Bounds on ground-state correlations in the t–J model on the two-leg ladder at n = 1/4

Spin-½ electrons move on an infinite one-dimensional lattice with sites A and B in each cell, and the operators c are projected so that no site is doubly occupied. Each cell's bonds, with the far end's cell offset in brackets, are of two types:
  α (legs): A–A(1), B–B(1), with t = 1, J = 2
  β (rungs): A–B, with t = 1.5, J = 4.5
Each site has three bonds.

  H = Σ_bonds [−t T_ij + J(S_i·S_j − (1/4) n_i n_j)],

with T_ij = Σ_σ (c†_iσ c_jσ + h.c.), n_i = n_i↑ + n_i↓ and S_i the spin at i. There are n = 1/4 electrons per site, or 1/2 per cell, and e is the ground-state energy per site. What can be proved about ⟨S(A0)·S(A1)⟩ and ⟨T(A0,A1)⟩ and about other local means, in any ground state averaged over the translations and point symmetries of H? Sites are named by position, so B1 is site B of cell 1.

Bounds and proved ranges are rounded outwards (lower ends down, upper ends up), and a tiny safety margin can shift even round values. Percentages and ratios come from the printed numbers.

Averaging also over spin rotations changes none of the means bounded here. The state's expectation values (moments) have the given density, and obey four more kinds of constraint. Minimizing and maximizing a mean over all symmetric moments that do so is a semidefinite program, whose dual certifies the range.

Positivity: ⟨O†O⟩ ≥ 0 for every O on one bond, and for all linear combinations of the following. Operators are taken from windows: those of radius 0 to 4, counted in bonds, around the sites A0 A1 hold 2, 6, 10, 14 and 18 sites. The largest supplies c_i. That of radius 2 supplies S_i; n_i; c†_i c_j; c_i c_j; ñ_i c_j; S_i c_j; S_i S_j; S_i c_l. Here a pair i, j is a bond; l is two bonds from i; ñ_i = n_i − 2/3. Adjoints and all spin components are included. Positivity is also imposed for all O on the sites A0 B0 A1 B1. These involve 760 moments and give e ≥ −0.8829.

Energy: a ground state lies below every trial state. Uncorrelated sites, filled at random, have energy −17/256. A Fermi sea with one fixed spin direction on each site (a net spin of 0.12 per site) gives e ≤ −0.6933. Matrix-product states of bond dimension 16, 40 and 100 give e ≤ −0.8638, −0.8662 and −0.8667. So the moments' energy is held below −0.8667.

Stationarity: ⟨[H, O]⟩ = 0 for every number-conserving O. A search among O of low degree gave three independent equations with no new moments.

Stability: the state is a ground state of H − μN for some chemical potential μ, so ⟨O†[H − μN, O]⟩ ≥ 0. This is imposed for linear combinations of one-site operators from the window of radius 2. Since μ is unknown, they have to conserve N. For Hermitian O it is the sum rule ⟨[O, [H, O]]⟩ ≥ 0:
  O = n(A0) gives 1.5⟨T(A0,B0)⟩ + 2⟨T(A0,A1)⟩ ≥ 0;
  O = Sᶻ(A0) gives 0.375⟨T(A0,B0)⟩ − 3⟨S(A0)·S(B0)⟩ + 0.5⟨T(A0,A1)⟩ − (8/3)⟨S(A0)·S(A1)⟩ ≥ 0.

The table has the proved ranges as constraints are added, and then as some are weakened again.
constraints | ⟨S(A0)·S(A1)⟩ | ⟨T(A0,A1)⟩ | seconds
single bonds and energy | −0.1876 to 0.0245 | −0.098 to 0.501 | <0.1
positivity and energy | −0.0391 to −0.0060 | 0.308 to 0.425 | 5
+ stationarity | −0.0385 to −0.0064 | 0.309 to 0.419 | 6
+ stability | −0.0385 to −0.0064 | 0.309 to 0.419 | 5
all four, with the mean-field ceiling −0.6933 | −0.1021 to 0.0245 | −0.001 to 0.456 | 5
no energy ceiling | −0.1173 to 0.0376 | −0.001 to 0.469 | 4
no energy ceiling and no stability | −0.1173 to 0.0626 | −0.469 to 0.469 | 4
For ⟨S(A0)·S(A1)⟩, stationarity narrows the range by 3.0%. With no ceiling it is 4.8 times as wide, and there stability cuts 14% of the range. For ⟨T(A0,A1)⟩, stationarity narrows the range by 6.0%. With no ceiling it is 4.3 times as wide, and there stability cuts 50% of the range.

With all constraints, the proved ranges are these, beside uncertified values.
mean | bonds apart | proved range | best trial state | mean field
⟨T(A0,A1)⟩ | 1 | 0.309 to 0.419 | 0.384 | 0.318
⟨T(A0,B0)⟩ | 1 | 0.204 to 0.423 | 0.342 | 0.500
⟨T(A0,A2)⟩ | 2 | 0.158 to 0.339 | 0.268 | 0.000
⟨T(A0,B1)⟩ | 2 | 0.249 to 0.406 | 0.360 | 0.318
⟨S(A0)·S(A1)⟩ | 1 | −0.0385 to −0.0064 | −0.0169 | 0.0093
⟨S(A0)·S(B0)⟩ | 1 | −0.103 to −0.028 | −0.058 | 0.000
⟨S(A0)·S(B1)⟩ | 2 | −0.035 to −0.004 | −0.022 | 0.009
⟨S(A0)·S(A2)⟩ | 2 | −0.032 to 0.013 | −0.007 | 0.016
⟨S(A0)·S(A3)⟩ | 3 | −0.054 to 0.048 | −0.002 | 0.015
⟨S(A0)·S(B2)⟩ | 3 | −0.042 to 0.024 | −0.008 | 0.016
⟨n(A0) n(A1)⟩ | 1 | 0.014 to 0.085 | 0.035 | 0.037
⟨n(A0) n(B0)⟩ | 1 | 0.038 to 0.141 | 0.078 | 0.000
⟨n(A0) n(B1)⟩ | 2 | 0.024 to 0.093 | 0.042 | 0.037
⟨n(A0) n(A2)⟩ | 2 | 0.004 to 0.122 | 0.046 | 0.063
⟨n(A0) n(B2)⟩ | 3 | 0.000 to 0.125 | 0.047 | 0.063
⟨n(A0) n(A3)⟩ | 3 | 0.000 to 0.142 | 0.058 | 0.060

The sign of the spin correlation is antiferromagnetic for ⟨S(A0)·S(A1)⟩, ⟨S(A0)·S(B0)⟩ and ⟨S(A0)·S(B1)⟩, and left open for ⟨S(A0)·S(A2)⟩, ⟨S(A0)·S(A3)⟩ and ⟨S(A0)·S(B2)⟩. The ranges exclude the mean-field value of 7 of these means. The energy itself is known to 2.0% of the 0.8003 gained over the uncorrelated sites: −0.8829 ≤ e ≤ −0.8667.